Partition function of an Ising spin glass on a small-world ring

Spins σ = ±1 on sites a to h have H = −ΣJσσ′ over 14 bonds.
J = 1: ah, bd, be, cf, de, fg, fh
J = −1: ab, af, bc, cd, ef, eg, gh
Bound ln Z at kT = 2.

Bounds are rounded outwards (lower ones down, upper ones up), and the gaps between them come from the printed numbers.

As a trial state, keep only the tree ab, ah, bd, cd, de, ef, fg. Correlations multiply along it, with t = tanh(1/2) = 0.4621, so the other bonds' J⟨σσ⟩ are: af via bde, −t⁴; bc via d, t²; be via d, t²; cf via de, t³; eg via f, t²; fh via edba, t⁵; gh via fedba, −t⁶. Gibbs–Bogoliubov adds (3t² + t³ − t⁴ + t⁵ − t⁶)/T to 8 ln 2 + 7 ln cosh(1/2), so ln Z ≥ 6.738. Retuning the tree's correlations gives 7.095, with bd moving most, to 0.85.

If a random tree contains each bond with probability ρ, then H is the mean of tree models with couplings J/ρ, and convexity bounds ln Z from above. With the two trees
ah, bc, bd, be, ef, fg, fh
ab, af, cd, cf, de, eg, gh
equally likely, ln Z ≤ 8 ln 2 + 7 ln cosh(1) ≤ 8.582. Over all 1,025 spanning trees, ρ is the effective resistance: it runs from 88/205 on ef to 117/205 on ab. That gives 8.593.

Any n sites can hold Σρ ≤ n − 1, and within that limit the best ρ evens out |J|/ρ. The densest part is the whole graph, with Σ|J| = 14 for seven tree bonds. So ln Z ≤ 8 ln 2 + 7 ln cosh(1) ≤ 8.582, whatever the signs.

Splitting Z by the relative signs of some spins merges them into one, which feels the sum of their fields. Each line bounds one branch's ln Z with its own best ρ, after any constant ΣJσσ′/T among the merged spins.
f = h: field c − e; 1/2 + 7 ln 2 + 4 ln cosh(7/8) + 2 ln cosh(1/2) ≤ 6.961
f = −h: field −2a + c − e + 2g; −1/2 + 7 ln 2 + 6 ln cosh(13/12) ≤ 7.344
f = h = b: field −a + d; 1/2 + 6 ln 2 + 5 ln cosh(1/2) ≤ 5.260
f = h = −b: field a + 2c − d − 2e; 1/2 + 6 ln 2 + 3 ln cosh(7/6) + 2 ln cosh(1/2) ≤ 6.598
f = −h = b: field −3a + d + 2g; −1/2 + 6 ln 2 + ln cosh(3/2) + ln cosh(1) + 2 ln cosh(3/4) + ln cosh(1/2) ≤ 5.585
f = −h = −b: field −a + 2c − d − 2e + 2g; −1/2 + 6 ln 2 + 4 ln cosh(5/4) + ln cosh(1/2) ≤ 6.322
f = h = b = e: field −a + 2d − g; 1/2 + 5 ln 2 + ln cosh(1) + 3 ln cosh(1/2) ≤ 4.7599
f = h = b = −e: field −a + g; 1/2 + 5 ln 2 + 3 ln cosh(1/2) ≤ 4.3261
f = h = −b = e: field a + 2c − g; −1/2 + 5 ln 2 + ln cosh(1) + 3 ln cosh(1/2) ≤ 3.7599
f = h = −b = −e: field a + 2c − 2d + g; 3/2 + 5 ln 2 + 2 ln cosh(5/4) + 2 ln cosh(1/2) ≤ 6.4775
f = −h = b = e: field −3a + 2d + g; −1/2 + 5 ln 2 + ln cosh(3/2) + ln cosh(1) + 2 ln cosh(1/2) ≤ 4.4952
f = −h = b = −e: field −3a + 3g; −1/2 + 5 ln 2 + 2 ln cosh(3/2) + ln cosh(1/2) ≤ 4.7968
f = −h = −b = e: field −a + 2c + g; −3/2 + 5 ln 2 + ln cosh(1) + 3 ln cosh(1/2) ≤ 2.7599
f = −h = −b = −e: field −a + 2c − 2d + 3g; 1/2 + 5 ln 2 + ln cosh(3/2) + 2 ln cosh(5/4) + ln cosh(1/2) ≤ 6.2128
The table sums Z over these branches and those of further splits, giving each its own retuned tree for the lower bound. The spins are picked greedily for the upper bound, in an untimed search. Gaps are relative to ln Z − 8 ln 2, which by enumeration is 1.807.
spins merged | ln Z ≥ | ln Z ≤ | gap | time
fh | 7.172 | 7.864 | 38% | 0.07 s
fhb | 7.322 | 7.467 | 8.0% | 0.08 s
fhbe | 7.345 | 7.385 | 2.2% | 0.05 s
fhbec | 7.351 | 7.352 | 0.055% | 0.02 s

Of five rings of 3 bonds, afh and fgh are frustrated; of seven rings of 4 bonds, abcf, abef and efhg are frustrated. Enumeration gives the levels −10 (×4), −8 (×6), −6 (×10), −4 (×30), … and ln Z = 7.352. Bethe's choice ρ = 1 gives 7.227, which the bounds already show to be too low. At other temperatures, without branching, ln Z is bounded as follows.
T | tree ≥ | exact | reweighted ≤
8 | 5.60 | 5.66 | 5.77
4 | 5.83 | 6.00 | 6.39
1 | 11.54 | 11.63 | 14.83
1/2 | 21.40 | 21.41 | 28.70